Barta bounds for the 3dπ level of BHe⁶⁺ at R = 1.5

An electron in ℝ³ has H = −½Δ − 5/r_A − 2/r_B in atomic units, with A and B fixed 1.5 apart. With ξ = (r_A+r_B)/1.5 and η = (r_B−r_A)/1.5, 3dπ is ρe^(iφ)f(ξ)g(η), in cylindrical ρ and φ, where f has no node and g has one node. We enclose its energy E without any integral.

Bounds are rounded outwards (lower ones down, upper ones up). Gaps come from the printed bounds.

For E = −(8/9)p², 2r_Ar_B(H−E) acts on fg as the sum of
X = −(ξ²−1)∂² − 4ξ∂ + p²(ξ²−1) − 10.5ξ and Y = −(1−η²)∂² + 4η∂ + p²(1−η²) − 4.5η.
X's lowest eigenvalue α and Y's second β grow with p and cancel at 3dπ, so α + β ≥ 0 at some p proves E ≥ −(8/9)p². Barta's inequality, applied between the nodes, keeps them within the ranges of Xf/f and Yg/g for trial functions with the right numbers of nodes. These ratios have poles unless Xf and Yg vanish at the nodes.

From below, take p = 1.75, t = (ξ−1)/(ξ+1) in [0,1), and f = (ξ+1)^(1) e^(−1.75ξ)h(t). Then Xf/f has the term (3.5×3 − 10.5)ξ = 0, and the rest is −5.5 − 2t − [t(1−t)²h″ + (2 − 7t − 2t²)h′]/h. Put h = exp(∫v dt) with v = 0.25. That makes the rest
−6 − 0.3125t + 0.625t² − 0.0625t³,
whose turning and end values are −6.0000 at t = 0, −6.0401 at 0.26 and −5.7500 at 1. So α ≥ −6.041.
Put g = (η−0.38)exp(∫v dη) with v = ℓ + (η−0.38)(0.34 − 0.07η), where ℓ ≈ 0.8883 has the least degree that makes Yg vanish at 0.38. Then Yg/g = 3.0625 − 4.5η − 3.0625η² − (1−η²)(0.9428 + 0.4165η + 0.0281η² − 0.0513η³ + 0.0049η⁴) + 4η(0.7591 + 0.3666η − 0.07η²) − (−3.9951 − 1.9165η − 0.68η² + 0.14η³), the last bracket coming from differentiating the factor (η−0.38). That is
6.1148 + 0.0362η − 0.0014η² + 0.0479η³ + 0.0232η⁴ − 0.0513η⁵ + 0.0049η⁶,
whose turning and end values are 6.1087 at η = −1, 6.0869 at −0.73 and 6.1743 at 1. So β ≥ 6.086, α + β ≥ 0.045, and E ≥ −(8/9)(1.75)² ≥ −2.723. Here and below, coefficients are shown rounded, but each step and value uses the exact ones.

From above, take p = 1.732, and f = (ξ+1)^(1.031) e^(−1.732ξ)h(t). Then Xf/f has the term (3.464×3.031 − 10.5)ξ ≤ −0.000616, and the rest is −5.6334 − 2.0940t − [t(1−t)²h″ + (2 − 6.866t − 2.062t²)h′]/h. Put h = exp(∫v dt) with v = 0.235. That makes the rest
−6.1034 − 0.5357t + 0.5950t² − 0.0552t³,
whose turning and end values are −6.1034 at t = 0, −6.2295 at 0.48 and −6.0993 at 1. Adding the ξ term's −0.000616, α ≤ −6.099.
Put g = (η−0.376)exp(∫v dη) with v = ℓ + (η−0.376)(0.33 − 0.065η), where ℓ ≈ 0.8758 has the least degree that makes Yg vanish at 0.376. Then Yg/g = 2.9998 − 4.5η − 2.9998η² − (1−η²)(0.9196 + 0.4029η + 0.0279η² − 0.0461η³ + 0.0042η⁴) + 4η(0.7517 + 0.3544η − 0.065η²) − (−3.9986 − 1.8816η − 0.66η² + 0.13η³)
= 6.0789 − 0.0143η − 0.0304η² + 0.0590η³ + 0.0237η⁴ − 0.0461η⁵ + 0.0042η⁶,
whose turning and end values are 6.0778 at η = −1, 6.0666 at −0.79, 6.0802 at −0.17, 6.0716 at 0.53, 6.0752 at 0.95 and 6.0750 at 1. So β ≤ 6.081, α + β ≤ −0.018, and E ≤ −(8/9)(1.732)² ≤ −2.666.

At p = 1.75, α's floor −6.041 becomes −7.50 without the coefficient 0.25. At p = 1.75, β's floor 6.086 becomes 5.15 with the node 0.38 at 0.33, 5.42 with the node 0.38 at 0.43, 4.23 without the coefficient 0.34 and 5.72 without the coefficient −0.07. Without (ξ+1)^(1), Xf/f would fall like −3.5ξ and give no bound.

Tuning p, the nodes and the polynomials in the two exponents, of the listed degrees in t and η, gives these bounds on E. It starts from a fit to the finite-difference results below. The slack is how far the floors lie under α and β at the true p.
degrees | lower | upper | gap/(−E) | slack under α, β | time
0, 1 | −3.66 | −2.31 | 50% | 1, 2 | 30 ms
0, 2 | −3.08 | −2.50 | 21% | 1, 0.2 | 60 ms
1, 3 | −2.703 | −2.673 | 1.1% | 0.009, 0.003 | 80 ms
1, 4 | −2.703 | −2.673 | 1.1% | 0.009, 0.003 | 80 ms
2, 5 | −2.70005 | −2.69936 | 0.026% | 0.001, 0.0001 | 80 ms
3, 7 | −2.699640 | −2.699605 | 0.0013% | 2×10⁻⁵, 9×10⁻⁶ | 0.1 s
4, 9 | −2.6996340 | −2.6996329 | 4.1×10⁻⁵% | 2×10⁻⁶, <10⁻⁶ | 0.1 s

Finite differences, uncertified, give E ≈ −2.69963 and α = −β ≈ −6.099, with g vanishing at η ≈ 0.377.